Handy–Bessis bounds for the double well x¹² − 2x⁶ − 0.1x²

A particle on the whole line has H = ½p² + V, with V = x¹² − 2x⁶ − 0.1x² and ħ = m = 1. V has local minima of −1.10 at x ≈ ±1.00; a local maximum of 0 at x = 0. Bound the lowest level, E₀.

Bounds, including derived ones, are rounded outwards (lower ones down, upper ones up). Widths come from the printed numbers.

The lowest state has no node, so μₜ = ∫xᵗψ dx are the moments of a positive measure. For a test function h, (H − E)h = R with
  R = −0.5h″ + (x¹² − 2x⁶ − 0.1x² − E)h.
At E = E₀, ∫Rψ dx = 0. Taking h = xᵗ for even t gives
  μₜ₊₁₂ − 2μₜ₊₆ − 0.1μₜ₊₂ − Eμₜ − 0.5t(t − 1)μₜ₋₂ = 0
With μ₀ = 1, in terms of E, μ₂, μ₄, μ₆, μ₈ and μ₁₀,
  μ₁₂ = E + 0.1μ₂ + 2μ₆
  μ₁₄ = 1 + Eμ₂ + 0.1μ₄ + 2μ₈
  μ₁₆ = 6μ₂ + Eμ₄ + 0.1μ₆ + 2μ₁₀
  μ₁₈ = 2E + 0.2μ₂ + 15μ₄ + 4μ₆ + Eμ₆ + 0.1μ₈
  μ₂₀ = 2 + 2Eμ₂ + 0.2μ₄ + 28μ₆ + 4μ₈ + Eμ₈ + 0.1μ₁₀

Their Hankel matrix must be positive. For instance,
  μ₈μ₁₂ − μ₁₀² = Eμ₈ − μ₁₀² + 0.1μ₂μ₈ + 2μ₆μ₈ ≥ 0
  μ₁₀μ₁₄ − μ₁₂² = −E² + μ₁₀ − 0.2Eμ₂ − 4Eμ₆ + Eμ₁₀μ₂ + 0.1μ₁₀μ₄ + 2μ₁₀μ₈ − 0.01μ₂² − 0.4μ₂μ₆ − 4μ₆² ≥ 0
Where that fails, some h has R > 0, which the integral above forbids at E₀. At E = 0,
  h = x⁶ − 4x⁴ − x² + 12.7
  h″ = 30x⁴ − 48x² − 2
  R = x¹⁸ − 4x¹⁶ − x¹⁴ + 10.7x¹² + 8x¹⁰ + 1.9x⁸ − 25x⁶ − 14.9x⁴ + 22.73x² + 1
R is positive, with minimum 0.43 at x ≈ ±1.00. As h > 0 too, the local energy E + R/h exceeds E, and E₀ > 0 (Barta).
At E = 1,
  h = x⁶ − 20x⁴ + 120x² − 130
  h″ = 30x⁴ − 240x² + 240
  R = x¹⁸ − 20x¹⁶ + 120x¹⁴ − 132x¹² + 40x¹⁰ − 240.1x⁸ + 261x⁶ − 7x⁴ + 13x² + 10
R is positive, with minimum 10 at x = 0. Here h changes sign at x ≈ ±1.17. Kept only where h < 0, so that hR < 0, the test function is a trial state of energy below E, so E₀ < 1.
The table has the best bounds found as more moments are used, each with an exactly checked h. Diagonalization guides the search for E. The interval's width is relative to the first excitation energy, E₁ − E₀ ≈ 1.69.

moments up to | largest parity block | E₀ | width | seconds
x¹² | 4 | ≥ −1.11 | — | 0.03
x¹⁴ | 4 | ≥ −1.11 | — | 0.03
x¹⁶ | 5 | ≥ −0.86 | — | 0.02
x²⁰ | 6 | [0.39, 0.73] | 0.20 | 0.03
x²⁴ | 7 | [0.39, 0.512] | 0.072 | 0.04
x²⁸ | 8 | [0.483, 0.512] | 0.017 | 0.06
x³² | 9 | [0.483, 0.4900] | 0.0041 | 0.08
x⁴⁰ | 11 | [0.48850, 0.48881] | 1.8×10⁻⁴ | 0.1

Any positive factor may multiply both the measure and the test function, which changes the recursion. With moments up to x²⁴, and factors scaled to the diagonalized state's size:

factor | E₀ | width
exp(−0.4x²) | [0.41, 0.523] | 0.067
exp(−x²) | [0.442, 0.57] | 0.076
exp(−2x²) | [0.438, 0.60] | 0.096
exp(−0.3x⁴) | [0.465, 0.525] | 0.036
exp(−0.7x⁴) | [0.473, 0.514] | 0.024
exp(−2x⁴) | [−2.16, 0.67] | 1.7

With the factor exp(−0.7x⁴),
  R = −0.5h″ + 2.8x³h′ + (x¹² − 5.92x⁶ + 4.1x² − E)h
  μₜ₊₁₂ − 5.92μₜ₊₆ + 0.1(28t + 41)μₜ₊₂ − Eμₜ − 0.5t(t − 1)μₜ₋₂ = 0
At E = 0.2,
  h = x⁴ − 0.5x² + 2
  h′ = 4x³ − x
  h″ = 12x² − 1
  R = x¹⁶ − 0.5x¹⁴ + 2x¹² − 5.92x¹⁰ + 2.96x⁸ + 3.46x⁶ − 5.05x⁴ + 2.3x² + 0.1
R is positive, with minimum 0.10 at x = 0. Also h > 0, so E₀ > 0.2.
At E = 0.52,
  h = x¹⁰ − 2x⁸ + 5x⁶ − 11.7x⁴ + 8.4x² − 16.2
  h′ = 10x⁹ − 16x⁷ + 30x⁵ − 46.8x³ + 16.8x
  h″ = 90x⁸ − 112x⁶ + 150x⁴ − 140.4x² + 16.8
  R = x²² − 2x²⁰ + 5x¹⁸ − 17.62x¹⁶ + 20.24x¹⁴ − 13.7x¹² + 15.744x¹⁰ + 10.812x⁸ − 29.706x⁶ + 12.564x⁴ − 0.588x² + 0.024
R is positive, with minimum 0.017 at x ≈ ±0.160. Here h changes sign at x ≈ ±1.46, so E₀ < 0.52.

moments up to | E₀ with this factor | width | seconds
x¹² | ≥ −3.01 | — | 0.03
x¹⁴ | [−0.46, 1.33] | 1.1 | 0.03
x¹⁶ | [0.29, 1.33] | 0.62 | 0.03
x²⁰ | [0.38, 0.538] | 0.093 | 0.04
x²⁴ | [0.473, 0.514] | 0.024 | 0.05
x²⁸ | [0.4861, 0.494] | 0.0047 | 0.06
x³² | [0.4875, 0.48901] | 8.9×10⁻⁴ | 0.08
x⁴⁰ | [0.488693, 0.488743] | 3.0×10⁻⁵ | 0.1

Perturbation theory about the oscillator 8x², whose lowest state is exp(−2x²), multiplies that state by 1 + h₁ + h₂ + …, with
  h₁ = (4055787x² + 99300x⁴ + 105920x⁶ − 190080x⁸ − 135168x¹⁰ − 81920x¹²)/3932160
Its partial sums, of the terms as rounded, compare with the best bounds on E₀ as follows.

order | energy term | sum | (sum − nearer bound)/(E₁ − E₀)
0 and 1 | ≈ 0.969 | 0.969 | 0.28
2 | ≈ −0.373 | 0.596 | 0.063
3 | ≈ 10.387 | 10.983 | 6.2
4 | ≈ −4114.243 | −4103.260 | −2400

Let E* be the lowest level for odd states. With test functions x exp(−0.7x⁴) h,
  R = −0.5h″ + (2.8x³ − x⁻¹)h′ + (x¹² − 5.92x⁶ + 6.9x² − E)h
  μₜ₊₁₂ − 5.92μₜ₊₆ + 0.1(28t + 69)μₜ₊₂ − Eμₜ − 0.5t(t + 1)μₜ₋₂ = 0
  μ₁₂ = E − 6.9μ₂ + 5.92μ₆
  μ₁₄ = 3 + Eμ₂ − 12.5μ₄ + 5.92μ₈
  μ₁₆ = 10μ₂ + Eμ₄ − 18.1μ₆ + 5.92μ₁₀
At E = 1.9,
  h = x⁸ − 10x⁶ + 29x⁴ − 25x² + 39
  h′ = 8x⁷ − 60x⁵ + 116x³ − 50x
  h″ = 56x⁶ − 300x⁴ + 348x² − 50
  R = x²⁰ − 10x¹⁸ + 29x¹⁶ − 30.92x¹⁴ + 98.2x¹² − 142.38x¹⁰ − 90.9x⁸ + 277.02x⁶ − 157.6x⁴ + 26.6x² + 0.9
R is positive, with minimum 0.57 at x ≈ ±1.03. Also h > 0, so E* > 1.9.
At E = 2.3,
  h = x⁶ − 2.76x⁴ + 2.7x² − 3.65
  h′ = 6x⁵ − 11.04x³ + 5.4x
  h″ = 30x⁴ − 33.12x² + 5.4
  R = x¹⁸ − 2.76x¹⁶ + 2.7x¹⁴ − 9.57x¹² + 16.3392x¹⁰ + 7.716x⁸ − 30.648x⁶ + 19.098x⁴ − 3.795x² + 0.295
R is positive, with minimum 0.031 at x ≈ ±0.884. Here h changes sign at x ≈ ±1.51, so E* < 2.3.
Moments up to x⁴⁰ put E* in [2.18302, 2.183124], and E* − E₀ in [1.694277, 1.694431].